Stark shift of nitromethane at 20 kV/cm

Treat nitromethane (SMILES C[N+](=O)[O-]) as a rigid rotor with principal axes a, b and c, ignoring nuclear spin. Its calculated dipole (B3LYP/def2-SVPD) is 3.63 D along the a axis. With no angular momentum about the field, a state is a function of the field's direction n = (x, y, z) in the frame (a, b, c). In GHz, with its rounded rotational constants, a coupling of 0.5034 per D·kV/cm and L = −i n×∇ on the unit sphere,

H = 12.3 L_x² + 10.5 L_y² + 5.9 L_z² − 36.5x.

Bound its lowest eigenvalue E, and how well 20 kV/cm orients the dipole. All claims are about this model, not about experiment.

Bounds, including derived ones and any figure marked "at least", are rounded outwards (lower ones down, upper ones up). Gaps and percentages come from the printed bounds.

The field term alone gives E ≥ −36.5. To use the kinetic energy, take Barta's bound E ≥ min Hψ/ψ with ψ = exp(k·n). The linear part of this local energy is (16.4k_x − 36.5)x, when k_y = k_z = 0, and the rest is −12.3(n×k)_x² − 10.5(n×k)_y² − 5.9(n×k)_z². Cancelling the linear part, with k ≈ (2.23, 0, 0), proves E ≥ −52.1, worse than before. The better choice k = (1.1, 0, 0) has

Hψ/ψ ≈ −18.46x − 7.139y² − 12.705z².

Add 12.71(x² + y² + z² − 1), which is zero, and complete the squares:

12.71(x − 0.7262)² + 5.571y² + 0.005z² − 19.413.

Done in exact fractions, this gives E ≥ −19.42.

From above, k = (1.4, 0, 0) has |⟨n⟩| = coth 2|k| − 1/(2|k|) = 0.650280, with |k| = 1.40000, and energy (0.650280/1.40000)(8.2·1.4² − 36.5·1.4). Hence E ≤ −16.27.

For a convergent ladder, keep the spherical harmonics up to J, and within the rest replace the field term by its minimum, −36.5. That lowers H and leaves only shell J + 1 coupled; higher shells lie above 5.9(J + 2)(J + 3) − 36.5. At J = 0 the coupled levels solve E = −36.5²/[3(−20.10 − E)], the rest of shell 1 lies at −18.30 and −13.70, and the bound is the least of all these.

J | lower | Ritz (upper) | gap/|E| | time
0 | −34 | 0 | 207% | 4 ms
1 | −18.9 | −14.4 | 27% | 4 ms
2 | −16.47 | −16.31 | 0.97% | 5 ms
3 | −16.4158 | −16.4131 | 0.016% | 5 ms
4 | −16.415177 | −16.415155 | 0.00013% | 8 ms
5 | −16.415174 | −16.415173 | 6.1×10⁻⁶% | 8 ms

So the exponentials miss E by 18% from below and 0.88% from above, and the ladder passes them at J = 1 and J = 2. Second-order perturbation theory, −(36.5²/16.4)/3 = −27.1, is too low by at least 10. Harmonic libration about the field, with quanta 20.75 and 27.69, gives half their sum less 36.5, or −12.28, too high by at least 4.1.

E is concave in the field, and its slope against the relative field is −36.5⟨cos⟩, for the angle between dipole and field. At 19.8 and 20.2 kV/cm it is at least −16.17423 and −16.65678, against at most −16.41517 midway. So (−16.17423 + 16.41517)/0.01 ≤ 36.5⟨cos⟩ ≤ (−16.41517 + 16.65678)/0.01, and for nitromethane ⟨cos⟩ lies in [0.6601, 0.6620]. The next eigenvalue of this H, 16.4 above E without a field, lies in [9.975987, 9.975990] by the last row's matrices, which is 26.3911 to 26.3912 above it.

Gaps and ratios use the printed bounds unless stated. Intermediate decimals and uncertified values are each rounded from full precision. The comparisons with E use the table's best bounds, which are tighter than the worked exponentials'.